A particle in a dodecomino with one partition

A B C D E F
G H I J K L

A to L are unit squares. A wall of zero thickness stands between C and D. Bound the lowest eigenvalue λ of the continuum −∇² in the lettered region, with ψ = 0 on its walls. Which shared edges matter most to the lower bound?

Bounds are rounded outwards (lower ones down, upper ones up). Gaps, losses and percentages come from the printed bounds.

Enlarging the region lowers λ, so the enclosing 6×2 box gives λ ≥ π²(1/36 + 1/4) ≥ 2.741. Rounding it into a disc of the same area 12 also lowers it (Faber–Krahn), so λ ≥ 2.4048²π/12 ≥ 1.514. Along a wall-to-wall chord of length ℓ, the kinetic energy is at least π²/ℓ² per unit probability. Summed over the axis-parallel chords through a point, 1/ℓ² is 1/36 + 1/4 = 5/18 in G, H, I, J, K and L; 1/9 + 1/4 = 13/36 in A, B, C, D, E and F. So λ ≥ 5π²/18 ≥ 2.741.

The inscribed 3×2 rectangle ABCGHI gives λ ≤ 13π²/36 ≤ 3.565. A better trial state mixes the normalized ground states of three rectangles, each extended by zero: u₁ on ABCGHI (3×2, level 3.565), u₂ on DEFJKL (3×2, level 3.565) and u₃ on GHIJKL (6×1, level 10.15). Where they overlap, (∫uᵢuⱼ, ∫∇uᵢ·∇uⱼ) is (0.360, 0.988) for u₁u₃ and u₂u₃. These are rounded to the safe side, and ψ = 10u₁ + 10u₂ + u₃ has ∫ψ² ≥ 215.4 and ∫|∇ψ|² ≤ 762.67, so λ ≤ 3.541.

Hersch's method gives each shared edge its own number p, and adds p∫ψ² over that edge to the energy on one side and −p∫ψ² on the other, which changes nothing in total. Each square then separates into intervals with these Robin coefficients at their ends (∞ at walls), and λ is at least the lowest square's level. The table gives each interval's two coefficients and its ground state, with rounded constants and coordinates measured within the square, and adds up the exact levels, each rounded down.

square | x ends: ground state | y ends: ground state | level ≥
A | (∞, −0.72): sin(0.891x) | (0, ∞): cos(πy/2) | 0.79 + 2.46 = 3.25
B | (0.72, 0.14): cos(0.859x − 0.70) | (0.03, ∞): sin(1.59(1−y)) | 0.73 + 2.52 = 3.25
C | (−0.14, ∞): sin(1.48(1−x)) | (−0.61, ∞): sin(1.04(1−y)) | 2.17 + 1.08 = 3.25
D | (∞, −0.14): sin(1.48x) | (−0.61, ∞): sin(1.04(1−y)) | 2.17 + 1.08 = 3.25
E | (0.14, 0.72): cos(0.859x − 0.16) | (0.03, ∞): sin(1.59(1−y)) | 0.73 + 2.52 = 3.25
F | (−0.72, ∞): sin(0.891(1−x)) | (0, ∞): cos(πy/2) | 0.79 + 2.46 = 3.25
G | (∞, −0.72): sin(0.891x) | (∞, 0): sin(πy/2) | 0.79 + 2.46 = 3.25
H | (0.72, 0.25): cos(0.925x − 0.66) | (∞, −0.03): sin(1.55y) | 0.85 + 2.40 = 3.25
I | (−0.25, 0): cosh(0.522(1−x)) | (∞, 0.61): sin(1.88y) | −0.28 + 3.54 = 3.26
J | (0, −0.25): cosh(0.522x) | (∞, 0.61): sin(1.88y) | −0.28 + 3.54 = 3.26
K | (0.25, 0.72): cos(0.925x − 0.26) | (∞, −0.03): sin(1.55y) | 0.85 + 2.40 = 3.25
L | (−0.72, ∞): sin(0.891(1−x)) | (∞, 0): sin(πy/2) | 0.79 + 2.46 = 3.25

Hence λ ≥ 3.25, set by A, B, C, D, E, F, G, H, K and L. Subdividing tightens this. Each row below uses the optimal p on its grid for the lower bound, and Rayleigh–Ritz with piecewise biquadratic functions for the upper one. Graded parts grow as 1:3:5:… from both ends.

parts per side | numbers p | functions | lower | upper | gap/upper | time
1 | 15 | 31 | 3.26 | 3.47 | 6.1% | 6 ms
2 equal | 78 | 157 | 3.328 | 3.427 | 2.9% | 10 ms
4 equal | 348 | 697 | 3.366 | 3.416 | 1.5% | 30 ms
8 equal | 1464 | 2929 | 3.386 | 3.412 | 0.76% | 0.1 s
8 graded | 1464 | 2929 | 3.396 | 3.408 | 0.35% | 0.1 s
16 graded | 6000 | 12001 | 3.4033 | 3.4067 | 0.10% | 0.5 s

The certificate's 3.25 closes 76% of the gap between the chords' 2.741 and the upper bound 3.4067.

The undivided squares give 3.266 with optimal p. Here one edge at a time is held at p = 0, a plain Neumann cut, and the others are re-optimized.

edge | size of its best p | λ ≥ | loss
C–I or D–J | 0.61 | 3.164 | 0.102
G–H or K–L | 0.72 | 3.198 | 0.068
A–B or E–F | 0.71 | 3.200 | 0.066
H–I or J–K | 0.25 | 3.251 | 0.015
B–C or D–E | 0.14 | 3.260 | 0.006
B–H or E–K | 0.03 | 3.265 | 0.001
A–G or F–L | 0.01 | 3.266 | <0.001
I–J | 0 | 3.266 | <0.001